Four particles on a line with contact forces, of masses 2, 3, 3 and 2

In the 1D continuum (ħ = 1), four particles with masses 2, 3, 3 and 2 have
H = p₁²/4 + p₂²/6 + p₃²/6 + p₄²/4 − 4δ(x₁₂) − δ(x₁₃) − 4δ(x₂₃) − 3δ(x₂₄) + δ(x₃₄).
E is the bottom of the spectrum at zero total momentum, with no exchange symmetry imposed. Here xᵢⱼ = xᵢ − xⱼ.

Final and intermediate bounds are rounded outwards (lower ones down, upper ones up). Percentage gaps come from the printed bounds.

1. Pairs. If the momentum k is conjugate to a separation x, the lowest level of ak² − gδ(x) is −g²/(4a). A sum of such terms is at least the sum of their minima, and repulsions can be dropped. If each particle splits its kinetic energy equally among its attractive pairs, they get a = 13/72, 5/24, 5/36, 11/36, and E ≥ −(16/(13/72) + 1/(5/24) + 16/(5/36) + 9/(11/36))/4 = −8511/143 ≥ −59.52.

2. Local energy. The kinks of ψ = exp(−1.2(4|x₁₂| + |x₁₃| + 5|x₂₃| + 3|x₂₄| − |x₃₄|)) cancel every δ. With the particles in a given order, ψ decays along each gap at a rate that sums the coefficients across it. Let Q = Σ (change of rate at a particle)²/(its mass). With rates in units of 1.2, Hψ/ψ = −0.72Q. Up to symmetry the orders are
1234: rates 5, 9, 2; Q = 5²/2 + 4²/3 + 7²/3 + 2²/2 = 217/6
1243: rates 5, 9, 5; Q = 5²/2 + 4²/3 + 4²/2 + 5²/3 = 205/6
1324: rates 5, 8, 2; Q = 5²/2 + 3²/3 + 6²/3 + 2²/2 = 59/2
1342: rates 5, 8, 12; Q = 5²/2 + 3²/3 + 4²/2 + 12²/3 = 143/2
1423: rates 5, 7, 5; Q = 5²/2 + 2²/2 + 2²/3 + 5²/3 = 145/6
1432: rates 5, 7, 12; Q = 5²/2 + 2²/2 + 5²/3 + 12²/3 = 425/6
2134: rates 12, 9, 2; Q = 12²/3 + 3²/2 + 7²/3 + 2²/2 = 425/6
2143: rates 12, 9, 5; Q = 12²/3 + 3²/2 + 4²/2 + 5²/3 = 413/6
2314: rates 12, 7, 2; Q = 12²/3 + 5²/3 + 5²/2 + 2²/2 = 425/6
2413: rates 12, 8, 5; Q = 12²/3 + 4²/2 + 3²/2 + 5²/3 = 413/6
3124: rates 5, 8, 2; Q = 5²/3 + 3²/2 + 6²/3 + 2²/2 = 161/6
3214: rates 5, 7, 2; Q = 5²/3 + 2²/3 + 5²/2 + 2²/2 = 145/6
By Barta's inequality the worst order, 1342, gives E ≥ −0.72·(143/2) = −51.48.

3. The same ψ as a trial state. An order's weight is its relative multiplicity (1 unless marked) over the product of its rates:
Σ weights = 1/90 + 1/225 + 1/80 + 1/480 + 1/175 + 1/420 + 1/216 + 1/540 + 1/168 + 1/480 + 1/80 + 1/70 = 859/10800 ≤ 0.079538,
Σ weights·Q = (217/6)/90 + (205/6)/225 + (59/2)/80 + (143/2)/480 + (145/6)/175 + (425/6)/420 + (425/6)/216 + (413/6)/540 + (425/6)/168 + (413/6)/480 + (161/6)/80 + (145/6)/70 ≥ 3.0792,
so E ≤ −0.72·3.0792/0.079538 ≤ −27.87.

Result: −51.48 ≤ E ≤ −27.87. Relative to the trial state's total binding, 27.87, the gaps are 114% (equal shares) and 84.7% (local energy). Orders equivalent to 1342 hold 2.6% of ψ², and those equivalent to 3214, with the largest weight, hold 18.0%.

The same argument bounds each pair of fragments. Their largest Q (0 for one without attraction) add up to one of these values, each shown for one split:
234 and 1: 8²/3 + 6²/3 + 2²/2 = 106/3
134 and 2: 1²/2 + 2²/3 + 1²/2 = 7/3
124 and 3: 4²/2 + 3²/2 + 7²/3 = 173/6
123 and 4: 5²/2 + 4²/3 + 9²/3 = 269/6
34 and 12: 4²/2 + 4²/3 = 40/3
24 and 13: 3²/3 + 3²/2 + 1²/2 + 1²/3 = 25/3
23 and 14: 5²/3 + 5²/3 = 50/3
So the break-up threshold is at least −0.72·(269/6) = −32.28, which is too low for −27.87 to prove binding.

Second case. Four particles with masses 2, 3, 3 and 2 have
H = p₁²/4 + p₂²/6 + p₃²/6 + p₄²/4 − 2δ(x₁₂) − 4δ(x₁₃) − 4δ(x₁₄) − δ(x₃₄).

1. Pairs. If each particle splits its kinetic energy equally among its attractive pairs, they get a = 1/4, 1/6, 5/24, 5/24, and E ≥ −(4/(1/4) + 16/(1/6) + 16/(5/24) + 1/(5/24))/4 = −48.4.

2. Local energy. The kinks of ψ = exp(−0.4(6|x₁₂| + 12|x₁₃| + 10|x₁₄| + 3|x₃₄|)) cancel every δ. With rates in units of 0.4, Hψ/ψ = −0.08Q. Up to symmetry the orders are
1234: rates 28, 22, 13; Q = 28²/2 + 6²/3 + 9²/3 + 13²/2 = 1031/2
1243: rates 28, 22, 15; Q = 28²/2 + 6²/3 + 7²/2 + 15²/3 = 1007/2
1324: rates 28, 19, 13; Q = 28²/2 + 9²/3 + 6²/3 + 13²/2 = 1031/2
1342: rates 28, 19, 6; Q = 28²/2 + 9²/3 + 13²/2 + 6²/3 = 1031/2
1423: rates 28, 21, 15; Q = 28²/2 + 7²/2 + 6²/3 + 15²/3 = 1007/2
1432: rates 28, 21, 6; Q = 28²/2 + 7²/2 + 15²/3 + 6²/3 = 1007/2
2134: rates 6, 22, 13; Q = 6²/3 + 16²/2 + 9²/3 + 13²/2 = 503/2
2143: rates 6, 22, 15; Q = 6²/3 + 16²/2 + 7²/2 + 15²/3 = 479/2
2314: rates 6, 21, 13; Q = 6²/3 + 15²/3 + 8²/2 + 13²/2 = 407/2
2413: rates 6, 19, 15; Q = 6²/3 + 13²/2 + 4²/2 + 15²/3 = 359/2
3124: rates 15, 19, 13; Q = 15²/3 + 4²/2 + 6²/3 + 13²/2 = 359/2
3214: rates 15, 21, 13; Q = 15²/3 + 6²/3 + 8²/2 + 13²/2 = 407/2
By Barta's inequality a worst order, 1234, gives E ≥ −0.08·(1031/2) = −41.24.

3. The same ψ as a trial state.
Σ weights = 1/8008 + 1/9240 + 1/6916 + 1/3192 + 1/8820 + 1/3528 + 1/1716 + 1/1980 + 1/1638 + 1/1710 + 1/3705 + 1/4095 = 5/1287 ≤ 0.0038851,
Σ weights·Q = (1031/2)/8008 + (1007/2)/9240 + (1031/2)/6916 + (1031/2)/3192 + (1007/2)/8820 + (1007/2)/3528 + (503/2)/1716 + (479/2)/1980 + (407/2)/1638 + (359/2)/1710 + (359/2)/3705 + (407/2)/4095 = 269/234 ≥ 1.1495,
so E ≤ −0.08·1.1495/0.0038851 ≤ −23.66.

Result: −41.24 ≤ E ≤ −23.66. Relative to the trial state's total binding, 23.66, the gaps are 105% (equal shares) and 74.3% (local energy). Orders equivalent to 1234 hold 3.2% of ψ², and those equivalent to 2314, with the largest weight, hold 15.7%.

The same argument bounds each pair of fragments. Their largest Q add up to one of these values, each shown for one split:
234 and 1: 3²/3 + 3²/2 = 15/2
134 and 2: 22²/2 + 9²/3 + 13²/2 = 707/2
124 and 3: 16²/2 + 6²/3 + 10²/2 = 190
123 and 4: 18²/2 + 6²/3 + 12²/3 = 222
34 and 12: 3²/3 + 3²/2 + 6²/2 + 6²/3 = 75/2
24 and 13: 12²/2 + 12²/3 = 120
23 and 14: 10²/2 + 10²/2 = 100
So the break-up threshold is at least −0.08·(707/2) = −28.28, which is too low for −23.66 to prove binding.

Third case. Four particles with masses 3, 2, 2 and 3 have
H = p₁²/6 + p₂²/4 + p₃²/4 + p₄²/6 − δ(x₁₂) − 2δ(x₁₃) − δ(x₁₄) + δ(x₂₃) − 2δ(x₂₄) − 4δ(x₃₄).

1. Pairs. If each particle splits its kinetic energy equally among its attractive pairs, they get a = 13/72, 13/72, 1/9, 13/72, 13/72, and E ≥ −(1/(13/72) + 2·4/(13/72) + 1/(1/9) + 16/(13/72))/4 = −1917/52 ≥ −36.87.

2. Local energy. The kinks of ψ = exp(−0.1(12|x₁₂| + 24|x₁₃| + 15|x₁₄| − 10|x₂₃| + 24|x₂₄| + 48|x₃₄|)) cancel every δ. With rates in units of 0.1, Hψ/ψ = −0.005Q. Up to symmetry the orders are
1234: rates 51, 53, 87; Q = 51²/3 + 2²/2 + 34²/2 + 87²/3 = 3970
1243: rates 51, 53, 62; Q = 51²/3 + 2²/2 + 9²/3 + 62²/2 = 2818
1324: rates 51, 65, 87; Q = 51²/3 + 14²/2 + 22²/2 + 87²/3 = 3730
1342: rates 51, 65, 26; Q = 51²/3 + 14²/2 + 39²/3 + 26²/2 = 1810
1423: rates 51, 108, 62; Q = 51²/3 + 57²/3 + 46²/2 + 62²/2 = 4930
1432: rates 51, 108, 26; Q = 51²/3 + 57²/3 + 82²/2 + 26²/2 = 5650
2134: rates 26, 53, 87; Q = 26²/2 + 27²/3 + 34²/2 + 87²/3 = 3682
2143: rates 26, 53, 62; Q = 26²/2 + 27²/3 + 9²/3 + 62²/2 = 2530
2314: rates 26, 108, 87; Q = 26²/2 + 82²/2 + 21²/3 + 87²/3 = 6370
2413: rates 26, 65, 62; Q = 26²/2 + 39²/3 + 3²/3 + 62²/2 = 2770
3124: rates 62, 65, 87; Q = 62²/2 + 3²/3 + 22²/2 + 87²/3 = 4690
3214: rates 62, 108, 87; Q = 62²/2 + 46²/2 + 21²/3 + 87²/3 = 5650
By Barta's inequality the worst order, 2314, gives E ≥ −0.005·6370 = −31.85.

3. The same ψ as a trial state.
Σ weights = 1/235161 + 1/167586 + 1/288405 + 1/86190 + 1/341496 + 1/143208 + 1/119886 + 1/85436 + 1/244296 + 1/104780 + 1/350610 + 1/582552 ≤ 0.000073453,
Σ weights·Q = 3970/235161 + 2818/167586 + 3730/288405 + 1810/86190 + 4930/341496 + 5650/143208 + 3682/119886 + 2530/85436 + 6370/244296 + 2770/104780 + 4690/350610 + 5650/582552 ≥ 0.25743,
so E ≤ −0.005·0.25743/0.000073453 ≤ −17.52.

Result: −31.85 ≤ E ≤ −17.52. Relative to the trial state's total binding, 17.52, the gaps are 110% (equal shares) and 81.8% (local energy). Orders equivalent to 2314 hold 5.6% of ψ², and those equivalent to 2143, with the largest weight, hold 15.9%.

The same argument bounds each pair of fragments. Their largest Q (0 for one without attraction) add up to one of these values, each shown for one split:
234 and 1: 14²/2 + 58²/2 + 72²/3 = 3508
134 and 2: 72²/2 + 9²/3 + 63²/3 = 3942
124 and 3: 36²/2 + 3²/3 + 39²/3 = 1158
123 and 4: 36²/3 + 34²/2 + 2²/2 = 1012
34 and 12: 48²/2 + 48²/3 + 12²/3 + 12²/2 = 2040
24 and 13: 24²/2 + 24²/3 + 24²/3 + 24²/2 = 960
23 and 14: 15²/3 + 15²/3 = 150
So the break-up threshold is at least −0.005·3942 = −19.71, which is too low for −17.52 to prove binding.